Counting the levels of a power plus a logarithm

In the continuum in three dimensions, H = −∇² + V(r) (ħ = 1, mass ½), with V(r) = r + 15 ln r. For E = 26, 20 and 14, limit the number N(ℓ) of levels below E with angular momentum ℓ, and the total Σ(2ℓ + 1)N(ℓ).

Limits and their constants are rounded outwards to the digits shown (lower ones down, upper ones up), before being turned into whole counts. The tables' limits and the percentages come from the printed numbers.

In t = ln r, N(ℓ) counts the levels of −d²/dt² − q below −λ², where λ = ℓ + ½ and q = r²(E − V). At E = 26, q = r²(26 − r − 15 ln r), which peaks at r ≈ 2.6 and vanishes at 4.26. As q ≤ 61.33 ≤ 8.5², only ℓ ≤ 7 can count (Hardy). Each nodal interval needs its own share of ∫q₊^p dt, where q₊ = max(q, 0) (Bargmann for p = 1, otherwise Glaser–Martin–Grosse–Thirring):
∫q₊ dt ≈ 80.947, times 1/2, gives N ≤ 40.48/λ
∫q₊² dt ≈ 3363.0, times 3/16, gives N ≤ 630.6/λ³
∫q₊⁴ dt ≈ 8744230, times 945/8192, gives N ≤ 1008800/λ⁷
∫√q₊ dt ≈ 15.787, times 2/π, gives N ≤ 10.06, as V is monotonic (Calogero–Cohn)
Solvable wells in t, with y ∝ r^b, give both limits. Morse's c + A(2y − y²) has ⌈(√A − √(λ² − c))/|b| − ½⌉ levels. A negative count means none. Interval arithmetic proves:
(a) Aimed at ℓ = 0, y = (r/2.6)^(3/2) allows q ≥ −0.62 + 59(2y − y²), so N ≥ ⌈4.620 − 2√(λ² + 0.62)/3⌉.
(b) Aimed at ℓ = 0, y = (r/2.6)^(5/4) allows q ≤ 62(2y − y²), so N ≤ ⌈5.800 − 4λ/5⌉.
The table has the three integral limits that depend on λ, which are to be rounded down, and the lettered ones, which are to be rounded up. Then come the range that all the limits prove, Calogero and Cohn's included, and the true N from a validated node count.
ℓ | p=1 | p=2 | p=4 | (a) | (b) | proved | N
0 | 80.96 | 5050 | 130000000 | 3.99 | 5.40 | 4–6 | 5
1 | 26.99 | 187 | 59100 | 3.49 | 4.60 | 4–5 | 4
2 | 16.2 | 40.4 | 1660 | 2.87 | 3.80 | 3–4 | 4
3 | 11.6 | 14.8 | 157 | 2.22 | 3.00 | 3 | 3
4 | 8.996 | 6.93 | 26.998 | 1.57 | 2.20 | 2–3 | 2
5 | 7.36 | 3.80 | 6.63 | 0.91 | 1.40 | 1–2 | 2
6 | 6.23 | 2.30 | 2.06 | 0.25 | 0.60 | 1 | 1
7 | 5.40 | 1.50 | 0.76 | −0.41 | −0.20 | 0 | 0
The total, 111, is bracketed by 4 + 12 + 15 + 21 + 18 + 11 + 13 = 94 and 6 + 15 + 20 + 21 + 27 + 22 + 13 = 124. For ℓ ≤ 7, Bargmann alone allows 617, and all the integrals 273. Numerically, as λ rises from ½, N drops at λ ≈ 0.92, 2.54, 4.09, 5.61 and 7.10. These have Σλ ≈ 20.26 and Σλ³ ≈ 620.1, which are 50% and 98% of their Lieb–Thirring limits, 40.48 and 630.6.

At E = 20, q = r²(20 − r − 15 ln r), which peaks at r ≈ 1.9 and vanishes at 3.09. As q ≤ 30.59 ≤ 6.5², only ℓ ≤ 5 can count. The integrals are about 40.663, 843.17, 545600 and 11.217, so N ≤ 20.34/λ, 158.1/λ³, 62940/λ⁷ and 7.15.
(a) Aimed at ℓ = 0, y = (r/1.9)^(3/2) allows q ≥ −0.27 + 30(2y − y²), so N ≥ ⌈3.151 − 2√(λ² + 0.27)/3⌉.
(b) Aimed at ℓ = 0, y = (r/1.9)^(5/4) allows q ≤ 31(2y − y²), so N ≤ ⌈3.955 − 4λ/5⌉.
ℓ | p=1 | p=2 | p=4 | (a) | (b) | proved | N
0 | 40.7 | 1270 | 8060000 | 2.67 | 3.56 | 3–4 | 3
1 | 13.6 | 46.9 | 3690 | 2.09 | 2.76 | 3 | 3
2 | 8.14 | 10.2 | 104 | 1.44 | 1.96 | 2 | 2
3 | 5.82 | 3.69 | 9.79 | 0.79 | 1.16 | 1–2 | 1
4 | 4.52 | 1.74 | 1.69 | 0.13 | 0.36 | 1 | 1
5 | 3.70 | 0.96 | 0.42 | −0.54 | −0.44 | 0 | 0
The total, 38, is bracketed by 3 + 9 + 10 + 7 + 9 = 38 and 4 + 9 + 10 + 14 + 9 = 46.

At E = 14, q = r²(14 − r − 15 ln r), which peaks at r ≈ 1.3 and vanishes at 2.20. As q ≤ 14.86 ≤ 4.5², only ℓ ≤ 3 can count. The integrals are about 19.860, 200.07, 30534 and 7.8553, so N ≤ 9.930/λ, 37.52/λ³, 3523/λ⁷ and 5.01.
(a) Aimed at ℓ = 0, y = (r/1.3)^(3/2) allows q ≥ −0.13 + 14(2y − y²), so N ≥ ⌈1.994 − 2√(λ² + 0.13)/3⌉.
(b) Aimed at ℓ = 0, y = (r/1.4)^(5/4) allows q ≤ 15(2y − y²), so N ≤ ⌈2.599 − 4λ/5⌉.
ℓ | p=1 | p=2 | p=4 | (a) | (b) | proved | N
0 | 19.9 | 301 | 451000 | 1.58 | 2.20 | 2–3 | 2
1 | 6.62 | 11.2 | 207 | 0.96 | 1.40 | 1–2 | 2
2 | 3.98 | 2.41 | 5.78 | 0.31 | 0.60 | 1 | 1
3 | 2.84 | 0.88 | 0.55 | −0.36 | −0.20 | 0 | 0
The total, 13, is bracketed by 2 + 3 + 5 = 10 and 3 + 6 + 5 = 14.